Choosing moments to bound the energy of a seven-site cluster with 11 bonds in the Hubbard model

The seven sites have one orbital each, and the 11 bonds are 1–2–3–4–5–6, 1–4, 1–6, 2–5, 2–7, 3–6 and 3–7. The Hamiltonian is H = −t Σ hᵢⱼ + U Σ nᵢ↑nᵢ↓, where hᵢⱼ = Σσ (c†ᵢσ cⱼσ + h.c.) hops along a bond. Here t = 1 and U = 4, so energies are in units of t.

E₀ is the lowest energy of this finite lattice model with six electrons. Which of nine families of constraints raise a lower bound on it most cheaply?

Bounds are rounded outwards (lower ones down, upper ones up). Unless stated otherwise, gaps and percentages come from the printed numbers.

The one-electron levels are −3.236, −1, 0 (three times), 1.236 and 3, so six free electrons leave an open shell, with two in the three orbitals at 0, at a total of −8.47. With the interaction, the best determinant found, which breaks spin symmetry with |n↑ − n↓| up to 0.82, gives E₀ ≤ −5.2000, and a Lanczos vector of spin 0 over 1225 determinants gives E₀ ≤ −5.7955. Their difference, 0.5955, serves as the correlation energy.

A ground state makes the matrix ⟨A†B⟩ positive semidefinite for A, B in any list of operators, and has ⟨A†(Σnᵢ − 6)⟩ = 0, so the least ⟨H⟩ under these conditions is a lower bound. The first list has 1, cᵢσ, nᵢ, nᵢ↑nᵢ↓, cᵢ↑cᵢ↓, the spins Sᵢ and their adjoints. Averaging over spin rotations and the eight permutations of the sites that preserve H leaves 52 unknown moments, and the bound is −8.4722, which up to rounding is no better than dropping the interaction. No state has the optimal moments found. They make site 7 empty, single and double with probabilities p₀ = 0.047, p₁ = 0.953 and p₂ = 0.000, for which Cauchy–Schwarz limits √(⟨h₂₇⟩² + ⟨h₃₇⟩²) to √(8p₁)(√p₀ + √p₂) = 0.60, yet they have √(1.294² + 1.294²) = 1.83.

At site 1 the equations of motion are
  [c₁↑, H] = −c₂↑ − c₄↑ − c₆↑ + 4n₁↓c₁↑,
  [n₁↓c₁↑, H] = 4n₁↓c₁↑ − (n₁↓c₂↑ − S⁻₁c₂↓ + c†₂↓c₁↑c₁↓) − (n₁↓c₄↑ − S⁻₁c₄↓ + c†₄↓c₁↑c₁↓) − (n₁↓c₆↑ − S⁻₁c₆↓ + c†₆↓c₁↑c₁↓).
They suggest some of these nine candidates, each taken together with adjoints, spin-rotated images and i ↔ j:
- Hubbard operators: nᵢ↓cᵢ↑ on the 7 sites
- bond hops: c†ᵢσ cⱼσ′ on the 11 bonds
- spin-dressed electrons: Sᶻᵢcⱼ↑ + S⁻ᵢcⱼ↓ on the 11 bonds
- charge-dressed electrons: nᵢcⱼ↑ on the 11 bonds
- electron triples: cᵢ↑cᵢ↓cⱼ↑ on the 11 bonds
- spin twists: Sᵢ×Sⱼ on the 11 bonds
- distant spin dressings: Sᶻᵢcₖ↑ + S⁻ᵢcₖ↓ on the 10 pairs i, k two bonds apart
- three-site density matrices: ρ ⪰ 0 on the 23 connected triples
- four-site density matrices: ρ ⪰ 0 on the 29 connected sets of four

Each round tries every candidate left. The table gives the share of the remaining gap that it closes, and in brackets the moments that it adds. Of those that close at least 2% and a third of the round's largest share, the best per added moment is kept. A row ends when its family is kept, and too large means over 3500 moments. Nothing tried in round 6 reaches 2%, so we stop there. Figures for sets whose bounds aren't printed use unrounded values.

candidate | round 1 | round 2 | round 3 | round 4 | round 5 | round 6
Hubbard operators | 59% (18)
bond hops | 29% (79) | 1% (73) | 3% (61) | 1% (44) | 1% (29) | 1% (22)
spin-dressed electrons | 0% (72) | 64% (81) | 62% (117)
charge-dressed electrons | 16% (70) | 16% (79) | 7% (130) | 22% (132)
electron triples | 0% (69) | 0% (61) | <0.1% (61) | 0% (54) | 0.4% (47) | 0.4% (19)
spin twists | 0% (13) | 0% (13) | 0% (13) | 0% (13) | 0% (13) | 0% (6)
distant spin dressings | 0% (62) | 63% (68)
three-site density matrices | 52% (348) | 53% (330) | 21% (314) | 21% (258) | 21% (210)
four-site density matrices | too large | too large | too large | too large | too large | too large

round | added | moments | largest block | seconds for the kept set | E₀ ≥ | gap/correlation energy
1 | Hubbard operators | 70 | 6 | 0.03 | −6.8998 | 185%
2 | distant spin dressings | 138 | 11 | 0.06 | −6.2050 | 69%
3 | spin-dressed electrons | 255 | 18 | 0.1 | −5.9498 | 26%
4 | charge-dressed electrons | 387 | 25 | 0.3 | −5.9161 | 20%
5 | three-site density matrices | 597 | 25 | 0.5 | −5.8903 | 16%

The spin-dressed electrons work together with the Hubbard operators: they raise the bound by under 0.001 in round 1, but by 0.712 in round 2. Once the distant spin dressings are in, the gain from three-site density matrices falls from 0.583 to 0.085. Leaving one family out of the final set multiplies its gap by 7.9 (Hubbard operators), 2.2 (distant spin dressings), 3.0 (spin-dressed electrons), 1.29 (charge-dressed electrons) and 1.27 (three-site density matrices).

Here are some uncertified moments of the optima found, beside the symmetry-averaged trial state's. Spin correlations are left out where the energy needn't fix them yet.

moment | round 1 | round 2 | round 5 | trial state
⟨n₁⟩ | 0.888 | 0.892 | 0.925 | 0.967
⟨n₂⟩ | 0.824 | 0.810 | 0.748 | 0.681
⟨n₇⟩ | 0.800 | 0.812 | 0.803 | 0.768
⟨n₁↑n₁↓⟩ | 0.027 | 0.040 | 0.050 | 0.060
⟨n₂↑n₂↓⟩ | 0.041 | 0.054 | 0.056 | 0.051
⟨n₇↑n₇↓⟩ | 0.050 | 0.060 | 0.061 | 0.065
⟨h₁₂⟩ | 0.544 | 0.461 | 0.420 | 0.298
⟨h₁₄⟩ | 0.720 | 0.673 | 0.658 | 0.709
⟨h₂₃⟩ | 0.635 | 0.736 | 0.907 | 1.147
⟨h₂₇⟩ | 1.087 | 1.122 | 1.078 | 1.126
⟨S₁·S₂⟩ | – | – | −0.082 | −0.055
⟨S₁·S₄⟩ | – | – | −0.292 | −0.386
⟨S₂·S₃⟩ | – | – | −0.121 | −0.195
⟨S₂·S₇⟩ | – | – | −0.225 | −0.198

The mean occupations per one-electron orbital, each rounded on its own, are:

level | round 1 | round 2 | round 5 | trial state
−3.236 | 1.954 | 1.859 | 1.875 | 1.884
−1.000 | 1.614 | 1.688 | 1.619 | 1.699
0.000 | 0.791 | 0.782 | 0.779 | 0.748
1.236 | 0.060 | 0.073 | 0.110 | 0.084
3.000 | 0.000 | 0.034 | 0.059 | 0.089

With the multipliers checked in interval arithmetic, the families kept give −5.8903 ≤ E₀ ≤ −5.7955. For other values of U, here is the bracket with the first list and Hubbard operators, and the share of it that one more family closes. Families that would need 1800 moments or more in the original model are left out.

U | −8 | −2 | 1 | 2 | 8 | 16
E₀ ≤ | −26.997 | −12.204 | −7.533 | −6.814 | −4.657 | −3.734
E₀ ≥ | −27.872 | −12.729 | −7.931 | −7.500 | −6.195 | −5.530
bond hops | 0% | 2% | 12% | 7% | <0.1% | 0%
spin-dressed electrons | 7% | 16% | 69% | 67% | 61% | 57%
charge-dressed electrons | 27% | 27% | 21% | 18% | 16% | 21%
electron triples | 0% | 0% | 0% | 0% | 0.3% | 9%
spin twists | 0% | 0% | 0% | 0% | 0% | 0%
distant spin dressings | 14% | 29% | 63% | 64% | 56% | 46%
three-site density matrices | 57% | 50% | 62% | 56% | 52% | 56%